Comparing three shapes by bounds, starting from one N–H σ bond and one N–O σ bond of methoxyamine with its C–O–N–H7 dihedral at 180°

Methoxyamine (CH₅NO, SMILES CON), turned about its O–N bond so that the dihedral C–O–N–H7 is 180° (from 123°). Bond lengths in Å: O–N 1.43; N–H8 1.02. We keep 4 electrons in 4 localized RHF/cc-pVDZ orbitals, and freeze the other 22. Filled in the mean field: 1 = σ(O–N), 2 = σ(N–H8). Empty: 3 = σ*(O–N), 4 = σ*(N–H8).
H = Σ h_pq E_pq + ½ Σ (pq|rs) (E_pq E_rs − δ_qr E_ps), where E_pq = a†_p↑ a_q↑ + a†_p↓ a_q↓. It is defined by these rounded integrals, in millihartree, with h_pq = h_qp and (pq|rs) = (qp|rs) = (rs|pq). Any others are small, and are set to zero.
h11 = −2491, h22 = −2480, h33 = −1680, h44 = −1436, h12 = −180, h13 = 170, h14 = −30, h23 = 75, h24 = −242, h34 = 37
(11|11) = 763, (11|22) = 448, (11|33) = 699, (11|44) = 421, (22|22) = 780, (22|33) = 487, (22|44) = 679, (33|33) = 705, (33|44) = 460, (44|44) = 655
(12|12) = 19, (13|13) = 204, (14|14) = 14, (23|23) = 28, (24|24) = 167, (34|34) = 23
(11|12) = 35, (11|13) = 50, (11|14) = −5, (11|23) = −38, (11|24) = 99, (11|34) = −13, (22|12) = 12, (22|13) = −121, (22|14) = 25, (22|23) = −8, (22|24) = 54, (22|34) = −3, (33|12) = 24, (33|13) = 8, (33|14) = −8, (33|23) = −25, (33|24) = 124, (33|34) = −1, (44|12) = 4, (44|13) = −111, (44|14) = 19, (44|23) = −2, (44|24) = 18, (44|34) = 4
(12|13) = −8, (12|14) = 11, (12|23) = −21, (12|24) = 15, (12|34) = −15, (13|14) = −9, (13|23) = −2, (13|24) = −54, (13|34) = −12, (14|23) = −13, (14|24) = −9, (14|34) = −15, (23|24) = −6, (23|34) = 21, (24|34) = 8

H′ is for the same electrons at another shape. Methoxyamine (CH₅NO, SMILES CON), turned about its O–N bond so that the dihedral C–O–N–H7 is 150° (from 123°). Bond lengths in Å: O–N 1.43; N–H8 1.02. The orbitals are named as before.
H′ has the same form, plus the constant 15 for the change in the energy of the nuclei and frozen electrons:
h11 = −2491, h22 = −2487, h33 = −1680, h44 = −1435, h12 = −182, h13 = 170, h14 = −28, h23 = 76, h24 = −241, h34 = 35
(11|11) = 762, (11|22) = 449, (11|33) = 699, (11|44) = 422, (22|22) = 781, (22|33) = 488, (22|44) = 680, (33|33) = 705, (33|44) = 461, (44|44) = 657
(12|12) = 19, (13|13) = 203, (14|14) = 15, (23|23) = 28, (24|24) = 168, (34|34) = 23
(11|12) = 36, (11|13) = 50, (11|14) = −8, (11|23) = −38, (11|24) = 99, (11|34) = −13, (22|12) = 11, (22|13) = −121, (22|14) = 26, (22|23) = −8, (22|24) = 53, (22|34) = −1, (33|12) = 25, (33|13) = 7, (33|14) = −11, (33|23) = −25, (33|24) = 124, (33|34) = −1, (44|12) = 3, (44|13) = −111, (44|14) = 20, (44|23) = −2, (44|24) = 17, (44|34) = 5
(12|13) = −8, (12|14) = 10, (12|23) = −21, (12|24) = 15, (12|34) = −15, (13|14) = −10, (13|23) = −2, (13|24) = −54, (13|34) = −14, (14|23) = −13, (14|24) = −10, (14|34) = −15, (23|24) = −6, (23|34) = 21, (24|34) = 8

H″ is for the same electrons at another shape. Methoxyamine (CH₅NO, SMILES CON), turned about its O–N bond so that the dihedral C–O–N–H7 is 120° (from 123°). Bond lengths in Å: O–N 1.43; N–H8 1.02. The orbitals are named as before.
H″ has the same form, plus the constant 29 for the change in the energy of the nuclei and frozen electrons:
h11 = −2490, h22 = −2494, h33 = −1682, h44 = −1435, h12 = −183, h13 = 170, h14 = −26, h23 = 76, h24 = −240, h34 = 34
(11|11) = 761, (11|22) = 449, (11|33) = 698, (11|44) = 421, (22|22) = 782, (22|33) = 489, (22|44) = 681, (33|33) = 705, (33|44) = 461, (44|44) = 659
(12|12) = 19, (13|13) = 203, (14|14) = 15, (23|23) = 28, (24|24) = 168, (34|34) = 23
(11|12) = 37, (11|13) = 50, (11|14) = −10, (11|23) = −38, (11|24) = 98, (11|34) = −14, (22|12) = 10, (22|13) = −121, (22|14) = 26, (22|23) = −8, (22|24) = 53, (33|12) = 26, (33|13) = 7, (33|14) = −13, (33|23) = −25, (33|24) = 124, (33|34) = −1, (44|12) = 2, (44|13) = −111, (44|14) = 20, (44|23) = −1, (44|24) = 16, (44|34) = 6
(12|13) = −8, (12|14) = 10, (12|23) = −22, (12|24) = 16, (12|34) = −15, (13|14) = −10, (13|23) = −2, (13|24) = −53, (13|34) = −16, (14|23) = −13, (14|24) = −11, (14|34) = −15, (23|24) = −6, (23|34) = 21, (24|34) = 9

In its lowest singlet level, is the middle shape the lowest of the three, the highest, or neither? Prove the answer. The answer is for these Hamiltonians, not the real molecule. The exact low levels and their states were computed first, by diagonalization. No proof relies on them, but they were used to pose the problem, and help to choose where to start, which bounds to try or keep and when to stop. A ket such as |2ud0⟩ is the normalized, spin-adapted configuration with those occupations n1, n2, …, where u and d are single electrons that raise and lower the running spin by ½ (Condon–Shortley phases, creators in orbital order). Numbers are shown rounded, so 0.00 need not be exactly zero, and bounds are rounded outwards. Any number whose inputs aren't all shown comes from unrounded values, and a list of the lowest or largest may stop within a tie.

Setting up
E₁ ≤ E₂ ≤ … are the levels of H on the 20 singlet configurations of 4 electrons.
Measure energies from ⟨2200|H|2200⟩ = 2h11 + 2h22 + (11|11) + (22|22) + 4(11|22) − 2(12|12) = −2·2491 − 2·2480 + 763 + 780 + 4·448 − 2·19 = −6645. The mean field of |2200⟩, F_pq = h_pq + Σ_r n_r [(pq|rr) − ½(pr|rq)], has F11 = −851, F22 = −823, F33 = 460, F44 = 583, F12 = −133 and F34 = 20, with the rest at most 1 in size.
The lowest diagonal energies:
  |2200⟩ at 0
  ⟨2ud0|H|2ud0⟩ = F33 − F22 − (22|33) + 2(23|23) = 460 + 823 − 487 + 2·28 = 852 (σ(N–H8) → σ*(O–N))
  |u2d0⟩ at 1020, |u20d⟩ at 1041, |2u0d⟩ at 1061
E′₁ ≤ E′₂ ≤ … are the levels of H′ on the 20 singlet configurations of 4 electrons. In the working for a level of H′, every H and integral refers to H′. The mean field of |2200⟩ in H′ has F11 = −850, F22 = −827, F33 = 463, F44 = 586, F12 = −135 and F34 = 23, with the rest at most 1 in size.
The lowest diagonal energies:
  |2200⟩ at 5
  ⟨2ud0|H′|2ud0⟩ = 5 + F33 − F22 − (22|33) + 2(23|23) = 5 + 463 + 827 − 488 + 2·28 = 863 (σ(N–H8) → σ*(O–N))
  |u2d0⟩ at 1025, |u20d⟩ at 1049, |2u0d⟩ at 1074
E″₁ ≤ E″₂ ≤ … are the levels of H″ on the 20 singlet configurations of 4 electrons. In the working for a level of H″, every H and integral refers to H″. The mean field of |2200⟩ in H″ has F11 = −850, F22 = −833, F33 = 461, F44 = 586, F12 = −136 and F34 = 22, with the rest at most 1 in size.
The lowest diagonal energies:
  |2200⟩ at 7
  ⟨2ud0|H″|2ud0⟩ = 7 + F33 − F22 − (22|33) + 2(23|23) = 7 + 461 + 833 − 489 + 2·28 = 868 (σ(N–H8) → σ*(O–N))
  |u2d0⟩ at 1026

Second-order estimates
A configuration with coupling r that lies Δ higher should lower a state by the gain √(Δ²/4 + r²) − Δ/2 ≈ r²/Δ. Summed gains steer the work but prove nothing:
  E₁ from |2200⟩: 0 − 24 for |0220⟩ (r = 204, Δ = 1702) − 15 for |2002⟩ (r = 167, Δ = 1865) − 6.1 for the rest = −45
  E′₁ from |2200⟩: 5 − 24 for |0220⟩ (r = 203, Δ = 1703) − 15 for |2002⟩ (r = 168, Δ = 1880) − 6.1 for the rest = −40
  E″₁ from |2200⟩: 7 − 24 for |0220⟩ (r = 203, Δ = 1702) − 15 for |2002⟩ (r = 168, Δ = 1891) − 5.9 for the rest = −38

So try to prove E′₁ − E₁ > 0, which takes a lower bound on E′₁ and an upper bound on E₁.

A trial state for E₁
Let ψ be the normalized lowest state in a trial space of selected configurations, with the mean μ (an upper bound), the residual r = (H − μ)ψ and the variance σ² = |r|². Select |2200⟩. Then μ = 0.0 and σ² = 80400. Each addition cancels its share of σ², but brings new residuals.
Candidates to add:
  |2002⟩ (σ(N–H8)² → σ*(N–H8)²): r = 167, Δ = 1865, gain 15, share 35%
  |uudd⟩: r = 71, Δ = 1916.5, gain 2.6, share 6%
  |udud⟩: r = 67, Δ = 1587.5, gain 2.8, share 6%
  |0220⟩ (σ(O–N)² → σ*(O–N)²): r = 204, Δ = 1702, gain 24, share 52%
This step's goal is to bring the upper bound on E₁ below −43.3. Steps of up to four configurations were tried, but the best of each size falls short of that, so settle for a smaller one. Add |2002⟩ and |0220⟩, the best two of these for μ. Then μ = −38.56 and σ² = 10320.
Candidates to add:
  |2020⟩: r = 0.989·28 − 0.116·19 − 0.087·23 = 23.5, Δ = 2198, gain 0.25, share 5%
  |ud20⟩: r = 0.116·167 + 0.989·2.8 = 22, Δ = 1665, gain 0.29, share 5%
  |uudd⟩ (σ(O–N) σ(N–H8) → σ*(O–N) σ*(N–H8)): r = 0.9895·71 − 0.116·93.5 − 0.087·93.5 = 51.3, Δ = 1955, gain 1.3, share 25.5%
  |udud⟩: r = 0.989·67 − 0.116·24 − 0.087·24 = 61.4, Δ = 1626, gain 2.3, share 37%
  |ud02⟩: r = 0.087·181 + 0.989·12.7 = 28, Δ = 1982, gain 0.40, share 8%
  |02ud⟩: r = −0.989·12.7 − 0.116·51 = −18.5, Δ = 2008, gain 0.17, share 3%
  |0022⟩ (σ(O–N)² σ(N–H8)² → σ*(O–N)² σ*(N–H8)²): r = −0.116·167 − 0.087·204 = −37, Δ = 3606, gain 0.38, share 13%
This step's goal is to bring the upper bound on E₁ below −42.6. Steps of fewer configurations were tried first, but the best of each size falls short of that. Add all but |ud20⟩ and |02ud⟩, the best five of these for μ. Then μ = −42.8 and σ² = 1080. Choosing by gain gives μ = −42.8, σ² = 1310.

A lower bound on E′₁
Gershgorin's theorem, with positive weights w, comes from a square (w_g c_f ± w_f c_g)² in the amplitudes of each two coupled configurations. Outside a chosen model space, it puts H above the diagonal matrix G_f = H_ff − R_f/w_f, with R_f = Σ |H_fg| w_g over the others outside. If the model space has m configurations, then by min-max level m + 1 is at least the lowest row G_f.
Take an empty model space. Equal weights give:
  |2200⟩: 5 − (203 to |0220⟩ + 168 to |2002⟩ + 71 to |uudd⟩ + 152.4 to 9 others) = −589.4
  |2ud0⟩: 863 − (148 to |ud20⟩ + 106 to |u2d0⟩ + 92 to |20ud⟩ + 212 to 13 others) = 305
The other 18 rows are at least 313. So E′₁ ≥ −590. No weights can lift every row above a configuration's second-order energy, the lowest root of t = H_ff − Σ H_fg²/(H_gg − t), since each neighbour g needs w_g ≥ |H_fg| w_f/(H_gg − t). The lowest root, for |2200⟩, is t = 5 − 203²/(1708 − t) − 168²/(1885 − t) − 67²/(1601 − t) − … = −39. To reach a target t, start at w = 1 and keep raising each weight to the first whole number above R_f/(H_ff − t).
Try the target t = −42. One row falls short, needing 594/47 = 13 for |2200⟩. The weights run away, as none can beat −46 (computed), the lowest level outside the model space if every coupling is made negative.

Now E′₁ − E₁ ≥ −590 + 42.8 = −547.2. To second order E′₁ ≈ −40 and E₁ ≈ −43.4, which are 550 and 1 from their bounds.

A lower bound on E′₂
Bounds on E′₂, E′₃, E′₄ and E′₅ were sought with four model spaces from a greedy search, and the one below was picked for a wide gap, favouring fewer states to follow.
Take |2200⟩ as the model space. Equal weights give:
  |2ud0⟩: 863 − (148 to |ud20⟩ + 106 to |u2d0⟩ + 92 to |20ud⟩ + 212.2 to 13 others) = 304.8
  |u2d0⟩: 1025 − (168 to |u0d2⟩ + 106 to |2ud0⟩ + 95 to |0u2d⟩ + 341 to 13 others) = 315
The other 17 rows are at least 381. So E′₂ ≥ 304. The lowest root, for |2ud0⟩, is t = 863 − 106²/(1025 − t) − 148²/(1638 − t) − 92²/(1833 − t) − … = 779. The true limit for weights is 707 (computed).
Take the target t = 650, which bisection finds to be the highest multiple of 50 that weights of up to 20 reach. Five rows fall short, the worst needing 558/213 = 2.6 for |2ud0⟩, 710/375 = 1.9 for |u2d0⟩ and 657/399 = 1.6 for |u20d⟩. The weights settle at 9 for |2ud0⟩; 7 for |u2d0⟩; 6 for |2u0d⟩; 5 for |u20d⟩; 3 for |udud⟩ and |ud20⟩; 2 for 8 more; 1 elsewhere. For example:
  |2ud0⟩: 863 − (106·7 to |u2d0⟩ + 148·3 to |ud20⟩ + 668 to 14 others)/9 = 657
  |u2d0⟩: 1025 − (106·9 to |2ud0⟩ + 93·6 to |2u0d⟩ + 1049 to 14 others)/7 = 659
So E′₂ ≥ 650.

A trial state for E′₁
Select |2200⟩. Then μ = 5.0 and σ² = 80500. If the first level is E and the second is at least β > μ, then ⟨(H − E)(H − β)⟩ ≥ 0 gives Temple's bound E ≥ μ − σ²/(β − μ), whose last term is the loss. With β = 650, E′₁ ≥ 5.0 − 80500/645 = −120.

Now E′₁ − E₁ ≥ −120 + 42.8 = −77.2. To second order E′₁ ≈ −40 and E₁ ≈ −43.4, which are 80 and 1 from their bounds.

Improving the trial state for E′₁
With g = β − μ, Temple's bound should rise by σ²/g − (σ² − r²)/(g + gain) − gain, so the gain itself helps while the variance that is left is above g(g + gain), and hurts after that.
Candidates to add:
  |2002⟩ (σ(N–H8)² → σ*(N–H8)²): r = 168, Δ = 1880, gain 15, rise 31
  |uudd⟩: r = 71, Δ = 1926, gain 2.6, rise 5.7
  |udud⟩: r = 67, Δ = 1596, gain 2.8, rise 4.7
  |0220⟩ (σ(O–N)² → σ*(O–N)²): r = 203, Δ = 1703, gain 24, rise 42
This step's goal is to lift the lower bound on E′₁ above −39.5. Steps of up to four configurations were tried, but the best of each size falls short of that, so settle for a smaller one. Add |2002⟩ and |0220⟩, the best two of these for the lower bound. Then μ = −33.4 and σ² = 10500. So E′₁ ≥ −33.38 − 10500/683 = −48.8.

Now E′₁ − E₁ ≥ −48.8 + 42.8 = −6. To second order E′₁ ≈ −39 and E₁ ≈ −43.4, which are 10 and 1 from their bounds.

Improving the trial state for E′₁
Candidates to add:
  |uudd⟩ (σ(O–N) σ(N–H8) → σ*(O–N) σ*(N–H8)): r = 0.990·71 − 0.12·94 − 0.087·94 = 51, Δ = 1964, gain 1.3, rise 2.5
  |udud⟩: r = 0.9895·67 − 0.115·24 − 0.087·24 = 61.45, Δ = 1634, gain 2.31, rise 3.25
  |ud02⟩ (σ(O–N) σ(N–H8) → σ*(N–H8)²): r = 0.087·184 + 0.990·14 = 29.9, Δ = 1991, gain 0.45, rise 0.87
  |0022⟩ (σ(O–N)² σ(N–H8)² → σ*(O–N)² σ*(N–H8)²): r = −0.115·168 − 0.087·203 = −37, Δ = 3623, gain 0.38, rise 1.6
This step's goal is to lift the lower bound on E′₁ above −42.7. Steps of one configuration were tried first, but the best falls short of that. Add |udud⟩ and |0022⟩, the best two of these for the lower bound. Then μ = −36.1 and σ² = 4070. So E′₁ ≥ −36.1 − 4070/686 = −42.1. Choosing by gain gives μ = −36.6, σ² = 4010, E′₁ ≥ −42.5.

Hence E′₁ − E₁ ≥ −42.1 + 42.8 = 0.7, which is above 0.

To second order, E′₁ ≈ −38.2. So try to prove E″₁ − E′₁ > 0, which takes a lower bound on E″₁ and an upper bound on E′₁.

Improving the trial state for E′₁
The largest |r| are 41 on |uudd⟩, 28 on |ud02⟩ and 24 on |2020⟩. Totals above each cut:
  above 20: four configurations, gain 1.8, share 86%
  above 10: six configurations, gain 1.9, share 93%
  above 5: 10 configurations, gain 2.0, share 98%
  above 3: 14 configurations, gain 2.1, share 99.8%
This step's goal is to bring the upper bound on E′₁ below −38.1. Of the cuts on |r| that were tried (30, 20, 10 and 5), take the highest that meets the goal. Add all above 10, which takes the trial space from five to 11 configurations. Then μ = −38.16 and σ² = 284. So E′₁ ≥ −38.156 − 284/688 = −38.57.

A lower bound on E″₁
Take an empty model space. Equal weights give:
  |2200⟩: 7 − (203 to |0220⟩ + 168 to |2002⟩ + 69.3 to |uudd⟩ + 151.4 to 8 others) = −585
  |2ud0⟩: 868 − (150 to |ud20⟩ + 106 to |u2d0⟩ + 91 to |20ud⟩ + 216 to 13 others) = 305
The other 18 rows are at least 314. So E″₁ ≥ −585. The lowest root, for |2200⟩, is t = 7 − 203²/(1709 − t) − 168²/(1898 − t) − 66²/(1607 − t) − … = −37.
Try the target t = −38. One row falls short, needing 592/45 = 13 for |2200⟩. The weights run away, as none can beat −44 (computed).

Now E″₁ − E′₁ ≥ −585 + 38.15 = −546.85. To second order E″₁ ≈ −38 and E′₁ ≈ −38.31, which are 547 and 0.2 from their bounds.

A lower bound on E″₂
Bounds on E″₂, E″₃, E″₄ and E″₅ were sought with four model spaces from a greedy search, and the one below was picked for a wide gap, favouring fewer states to follow.
Take |2200⟩ as the model space. Equal weights give:
  |2ud0⟩: 868 − (150 to |ud20⟩ + 106 to |u2d0⟩ + 91 to |20ud⟩ + 216 to 13 others) = 305
  |u2d0⟩: 1026 − (168 to |u0d2⟩ + 106 to |2ud0⟩ + 93 to |0u2d⟩ + 345 to 13 others) = 314
The other 17 rows are at least 384. So E″₂ ≥ 305. The lowest root, for |2ud0⟩, is t = 868 − 106²/(1026 − t) − 150²/(1642 − t) − 91²/(1842 − t) − … = 782. The true limit for weights is 710 (computed).
Take the target t = 650, which bisection finds to be the highest multiple of 50 that weights of up to 20 reach. Five rows fall short, the worst needing 563/218 = 2.6 for |2ud0⟩, 712/376 = 1.9 for |u2d0⟩ and 664/402 = 1.7 for |u20d⟩. The weights settle at 9 for |2ud0⟩; 7 for |u2d0⟩; 6 for |2u0d⟩; 5 for |u20d⟩; 3 for |udud⟩ and |ud20⟩; 2 for 8 more; 1 elsewhere. For example:
  |2ud0⟩: 868 − (106·7 to |u2d0⟩ + 150·3 to |ud20⟩ + 671 to 14 others)/9 = 661
  |u2d0⟩: 1026 − (106·9 to |2ud0⟩ + 91·6 to |2u0d⟩ + 1055 to 14 others)/7 = 661
So E″₂ ≥ 650.

A trial state for E″₁
Select |2200⟩. Then μ = 7.0 and σ² = 80100. With β = 650, E″₁ ≥ 7.0 − 80100/643 = −118.

Now E″₁ − E′₁ ≥ −118 + 38.15 = −79.85. To second order E″₁ ≈ −38 and E′₁ ≈ −38.31, which are 80 and 0.2 from their bounds.

Improving the trial state for E″₁
Candidates to add:
  |2002⟩ (σ(N–H8)² → σ*(N–H8)²): r = 168, Δ = 1891, gain 15, rise 31
  |uudd⟩: r = 69, Δ = 1930, gain 2.5, rise 5.4
  |udud⟩: r = 66, Δ = 1600, gain 2.7, rise 4.6
  |0220⟩ (σ(O–N)² → σ*(O–N)²): r = 203, Δ = 1702, gain 24, rise 42
This step's goal is to lift the lower bound on E″₁ above −36.2. Steps of up to four configurations were tried, but the best of each size falls short of that, so settle for a smaller one. Add |2002⟩ and |0220⟩, the best two of these for the lower bound. Then μ = −31.3 and σ² = 10400. So E″₁ ≥ −31.3 − 10400/681 = −46.6.

Now E″₁ − E′₁ ≥ −46.6 + 38.15 = −8.45. To second order E″₁ ≈ −37 and E′₁ ≈ −38.31, which are 10 and 0.2 from their bounds.

Improving the trial state for E″₁
The largest |r| are 61 on |udud⟩, 50 on |uudd⟩ and 37 on |0022⟩. Totals above each cut:
  above 50: two configurations, gain 3.5, share 60%
  above 30: four configurations, gain 4.4, share 82%
  above 20: seven configurations, gain 5.1, share 96%
  above 10: nine configurations, gain 5.2, share 98%
This step's goal is to lift the lower bound on E″₁ above −38. Of the cuts on |r| that were tried (50, 30 and 20), take the highest that meets the goal. Add all above 30, which takes the trial space from three to seven configurations. Then μ = −35.26 and σ² = 1760. So E″₁ ≥ −35.26 − 1762/685 = −37.84.

Hence E″₁ − E′₁ ≥ −37.84 + 38.15 = 0.31, which is above 0. The middle shape is neither the lowest nor the highest of the three.